A moment hierarchy for spins 3/2 on an 11-site fragment of the simple cubic lattice

All 11 sites have spin s = 3/2. H = Σ J Sᵢ·Sⱼ over 14 bonds:
J = 1 on 1–2, 1–6, 2–7, 3–4, 3–5, 4–6, 5–6, 5–10, 6–7, 6–8, 6–11, 7–9, 8–9, 10–11
It has 4,194,304 states and 8 site symmetries. Enclose its ground-state energy E₀.

Bounds are rounded outwards (lower ones down, upper ones up). Gaps and percentages come from the printed bounds.

Luttinger–Tisza. As a matrix, J + diag(μ) ⪰ 0 for μ = 2 on {1,2,3,4,8,9,10,11}, 3 on {5,7} and 6 on {6}. Then H + ½Σ μSᵢ² is a sum of squares, and E₀ ≥ −½Σ μ s(s+1) = −½(8×2×3.75 + 2×3×3.75 + 6×3.75) ≥ −52.500. With s² instead, unentangled states have ⟨H⟩ ≥ −31.500.

Or split H into solvable pieces and their symmetry images, and add up the minima. S(A) sums the spins on the sites A:
  S₆·S(1,4,5,7,8,11) ≥ −(3/2)×(9 + 1) = −15
  S₂·S(1,7) ≥ −(3/2)×(3 + 1) = −6; likewise S₃·S(4,5), S₉·S(7,8) and S₁₀·S(5,11)
So E₀ ≥ −15 − 4×6 = −39. Luttinger–Tisza's optimum would make S₆·S(1,4,5,7,8,11) ≈ −22.5, below its minimum.

From above, couple spins of sizes a and b to c (a ⊗ b → c), step by step. In a coupled state Sᵢ acts as gᵢS(A) (projection theorem), with g = 1 at first. Joining A to B adds the energy K times the product S(A)·S(B), where K = Σ J gᵢgⱼ over the bonds between them:
  Align S(3,10) to 3: g = 1/2.
  Align S(4,5,11) to 9/2: g = 1/3.
  Align S(7,8) to 3: g = 1/2.
  S(7,8) with S₉, 3 ⊗ 3/2 → 3/2: product (3.75 − 12 − 3.75)/2 = −6, K = 2×1×(1/2) = 1, energy −6; g scales by (12 − 6)/3.75 = 8/5 and −3/5.
  S₁ with S(7,8,9), 3/2 ⊗ 3/2 → 3: product (12 − 3.75 − 3.75)/2 = 2.25, K = 0, energy 0; g scales by 1/2 and 1/2.
  S(1,7,8,9) with S₂, 3 ⊗ 3/2 → 3/2: product (3.75 − 12 − 3.75)/2 = −6, K = 1×(1/2) + 1×(2/5) = 0.9, energy −5.4; g scales by (12 − 6)/3.75 = 8/5 and −3/5.
  S(3,10) with S(4,5,11), 3 ⊗ 9/2 → 3/2: product (3.75 − 12 − 24.75)/2 = −16.5, K = 4×1×(1/3)×(1/2) = 2/3, energy −11; g scales by (12 − 16.5)/3.75 = −6/5 and 11/5.
  S(1,2,7,8,9) with S(3,4,5,10,11), 3/2 ⊗ 3/2 → 3: product (12 − 3.75 − 3.75)/2 = 2.25, K = 0, energy 0; g scales by 1/2 and 1/2.
  S(1…5,7…11) with S₆, 3 ⊗ 3/2 → 3/2: product (3.75 − 12 − 3.75)/2 = −6, K = 1×(2/5) + 3×1×(11/30) + 2×1×(8/25) = 2.14, energy −12.84.
So E₀ ≤ −6 − 5.4 − 11 − 12.84 = −35.24, with S = 3/2.

Matrix-product states of spin 3/2 keeping 10, 30 and 100 multiplets (1 s) certify E₀ ≤ −37.260, −37.2650 and −37.2650. From below, minimize ⟨H⟩ over moments that obey ⟨O†O⟩ ≥ 0 for O in a growing span of operators, and two commutator conditions that any ground state meets. Quadratics are Sᵢ·Sⱼ, Sᵢ×Sⱼ and the symmetric traceless tensors SᵢᵃSⱼᵇ (also with i = j). Gaps are relative to the best trial energy, −37.2650:
  the identity and the 11 spins, which is Luttinger–Tisza with the best μ (15 moments, <0.1 s): E₀ ≥ −52.500, gap 41%
  + quadratics on the 14 bonds (101 moments, <0.1 s): E₀ ≥ −38.128, gap 2.3%
  + quadratics on 35 pairs within distance 2 (246 moments, 0.2 s): E₀ ≥ −37.450, gap 0.50%
  + quadratics on all 55 pairs (298 moments, 0.3 s): E₀ ≥ −37.376, gap 0.30%
  + ⟨[H, Sᵢ·Sⱼ×Sₖ]⟩ = 0 (298 moments, 0.2 s): E₀ ≥ −37.365, gap 0.27%
  + ⟨[O†, [H, O]]⟩ ≥ 0 (298 moments, 0.7 s): E₀ ≥ −37.349, gap 0.23%
  + Sᵢ(Sⱼ·Sₖ) and Sᵢ·Sⱼ×Sₖ on connected sites (982 moments, 2 s): E₀ ≥ −37.2721, gap 0.019%
So −3.38838 ≤ E₀/11 ≤ −3.38772. Entanglement gains at least −31.5 + 37.265 = 5.765, and the enclosure's width, 0.0071, is 0.12% of that.

The quadratics gain 15.124 in reaching −37.376. That bound falls to −38.523 (8% of the gain lost) without Sᵢ·Sⱼ, falls to −45.070 (51% of the gain lost) without Sᵢ×Sⱼ and barely changes without the tensors.

Uncertified mean ⟨Sᵢ·Sⱼ⟩ in the last relaxation (trial state in brackets), for 38 of the 55 pairs:
  distance 1: −3.01 (−3.01) on 4 pairs like 1–2, −2.40 (−2.40) on 4 pairs like 1–6, −2.73 (−2.73) on 4 pairs like 2–7, −2.35 (−2.35) on 2 pairs like 5–6
  distance 2: 1.93 (1.93) on 4 pairs like 1–4, 1.89 (1.89) on 4 pairs like 1–5, 2.17 (2.17) on 4 pairs like 1–7
  distance 3: −1.88 (−1.88) on 8 pairs like 1–3
  distance 4: 1.73 (1.73) on 4 pairs like 2–3
The pieces' gap of 4.7% arises as the trial state's unrounded correlations give S₆·S(1,4,5,7,8,11) ≈ −14.31 against −15 and S₂·S(1,7) ≈ −5.74 against −6.

With ⟨H⟩ at most the trial energy, quadratics and commutators certify that in any ground state ⟨Sᵢ·Sⱼ⟩, averaged over the 2 pairs like 5–6, is in [−2.4, −2.28], below the unentangled limit −2.25. Likewise 3.6 ≤ S(S+1) ≤ 4.4, so the total spin is 3/2. As no loop is frustrated, Lieb–Mattis agrees.